Weighted clusters for the transverse-field Ising model on a four-coordinated cubic net, J = (1, −1), h = 0.6

Spins 1/2 with Pauli matrices X, Y, Z sit on an infinite four-coordinated cubic net. Its 3D cell has twelve sites (A1 to A12), and A11(1,0,0) is A11 shifted by (1,0,0) cells. Each cell's 24 bonds form two symmetry classes:
class 1, J₁ = 1: A1–A3, A1–A4, A2–A6, A2–A7, A3–A4, A5–A8, A5–A9, A6–A7, A8–A9, A10–A11(1,0,0), A10–A12(1,0,0), A11–A12 (making triangles)
class 2, J₂ = −1: A1–A2, A1–A5, A2–A11, A3–A7(1,0,1), A3–A10, A4–A9(0,−1,1), A4–A12(0,−1,0), A5–A11, A6–A9(0,−1,0), A6–A12(0,−1,−1), A7–A8(−1,0,0), A8–A10(0,0,−1) (making squares)
H = Σ J ZᵢZⱼ − h Σ Xᵢ counts each bond once, with h = 0.6. Bound the ground-state energy per site, e.

Bounds are rounded outwards (lower ones down, upper ones up). Gaps and percentages come from the printed numbers.

Let z₁, z₂ be the means of ⟨ZZ⟩ over each class and x that of ⟨X⟩ over the sites. Then e = z₁ − z₂ − 0.6 x. A site's X term anticommutes with its half of its bonds, of norm 2. Their squares add, so e ≥ −√(0.6² + 2²) ≥ −2.0881.

Any state bounds e from above. These repeat a unit along the given cell vectors, perhaps with commuting or disjoint gates on top, so that interval arithmetic can evaluate them on the infinite lattice.
optimized unit | repeated by | e ≤
twelve unentangled spins | (1,0,0) (0,1,0) (0,0,1) | −1.4079
twelve spins with 24 commuting gates exp(−iθSᶻSᶻ), one a bond, in local axes | (1,0,0) (0,1,0) (0,0,1) | −1.4096
two 12-site clusters | (1,0,0) (0,1,0) (0,0,2) | −1.4088
two 12-site clusters joined by six 4-site gates | (1,0,0) (0,1,0) (0,0,2) | −1.4106

For Anderson's cluster bound, spread one cell's total couplings, 12 for z₁, −12 for z₂ and −7.2 for x, over the matching terms in a cluster, to make an operator W. Averaged over its symmetry copies, ⟨W⟩ = 12e in the ground state, so e ≥ λ/12 for its lowest eigenvalue λ. The weights can be tuned, and other terms added with weights that cancel over equivalent places, since neither changes that average. These are five of 38 clusters tried with tuned weights, each the best trade-off of bound and simplicity in its size range, except III, picked as a weaker contrast:
I, A1 with its four neighbours and one further site: A1, A2, A5, A11, A3, A4
II, A1 with its four neighbours and three further sites: A1, A2, A5, A11, A3, A4, A12, A10(−1,0,0)
III, an octagon: A1, A3, A10, A11(1,0,0), A2(1,0,0), A7(1,0,0), A8, A5
IV, a class-1 bond with its five neighbours and four further sites: A1, A3, A4, A5, A10, A2, A7(1,0,1), A11, A8(0,0,1), A8, A11(1,0,0)
V, a class-1 bond with its five neighbours and six further sites: A1, A3, A4, A5, A10, A2, A7(1,0,1), A11, A8(0,0,1), A8, A11(1,0,0), A9, A12(1,0,0)

The table has certified lower bounds on e, with the number of free weights in brackets. The gap is from a row's best bound to the best trial state's energy, relative to that energy's magnitude, 1.4106.
cluster | sites | bonds by class | equal weights | tuned weights | added pair terms | added three-site terms | gap | seconds
I | 6 | 3+4 | −1.5204 | −1.4239 (5) | −1.4220 (12) | −1.4162 (26) | 0.40% | 0.2
II | 8 | 6+4 | −1.5812 | −1.4236 (3) | −1.4216 (8) | −1.4160 (15) | 0.38% | 0.5
III | 8 | 4+4 | −2.0453 | none free | none free | none free | 45% | <0.1
IV | 11 | 5+8 | −1.7081 | −1.4205 (10) | −1.4179 (44) | not run | 0.52% | 5
V | 13 | 9+8 | −1.5490 | −1.4194 (13) | −1.4175 (66)* | not run | 0.49% | 65
A * marks a search that stopped early. On II, tuned weights close 92% of the gap from −1.5812, added pair terms 1.2% and added three-site terms 3.3%. The 6 sites of I beat the 8 of III by 0.6291.

Number the sites of I from 1 to 6. Each row's terms share its weight evenly.
for | terms | equal weight | mean in a ground state of that W | tuned weight
z₁ | 1–5, 1–6 | 8 | −0.453 | 8.13
z₁ | 5–6 | 4 | −0.071 | 3.87
z₂ | 1–2, 1–3 | −6 | 0.964 | −10.41
z₂ | 2–4, 3–4 | −6 | 0.956 | −1.59
x | 1 | −1.2 | 0.160 | −3.64
x | 2, 3 | −2.4 | 0.214 | −3.25
x | 4 | −1.2 | 0.215 | −0.31
x | 5, 6 | −2.4 | 0.775 | 0
Equal weights let z₁ be −0.453 on 1–5 but −0.071 on the equivalent 5–6. Tuning gives these two terms the weights 4.1 and 3.9, and both means become −0.329 in a mixture of the tuned W's lowest states. With these rounded weights, interval Cholesky factorization proves W ≥ −17.0900, so e ≥ −1.4242. The table's −1.4239 comes from a separate certificate, with the weights tuned to seven decimals.

The best lower bound is the table's entry for II with added three-site terms, whose certificate isn't printed. So −1.4160 ≤ e ≤ −1.4106, which is 0.0027 to 0.0081 below the unentangled state's −1.4079. Diagonalizing 12 sites with periods (1,0,0) (0,1,0) (0,0,1) gives an uncertified −1.4152.
uncertified mean | optimum of cluster II | best trial state | difference × coefficient in e
z₁ | −0.3258 | −0.3251 | 0.0007
z₂ | 0.9123 | 0.9259 | −0.0136
x | 0.2965 | 0.2662 | 0.0182
The last column adds up to 0.0053, which differs from cluster II's gap of 0.0054 owing to rounding.

Retuning cluster IV, without added terms, at other values of h gives these bounds, beside its uncertified means:
h | e ≥ | z₁ | z₂ | x
0 | −1.3334 | −0.33 | 1.00 | 0.00
0.2 | −1.3424 | −0.33 | 0.99 | 0.09
0.4 | −1.3706 | −0.33 | 0.96 | 0.19
0.8 | −1.4939 | −0.32 | 0.83 | 0.43
1 | −1.5901 | −0.32 | 0.74 | 0.53
1.4 | −1.8370 | −0.29 | 0.58 | 0.69
Used as a trial state at another h, the original ground state has energy e + (−x)(h − 0.6), which can't be below that row's bound. Since e ≤ −1.4106, h = 0.8 gives x ≤ (−1.4939 + 1.4106)/(−0.2) ≤ 0.417 and h = 0.4 gives x ≥ (−1.3706 + 1.4106)/0.2 ≥ 0.200.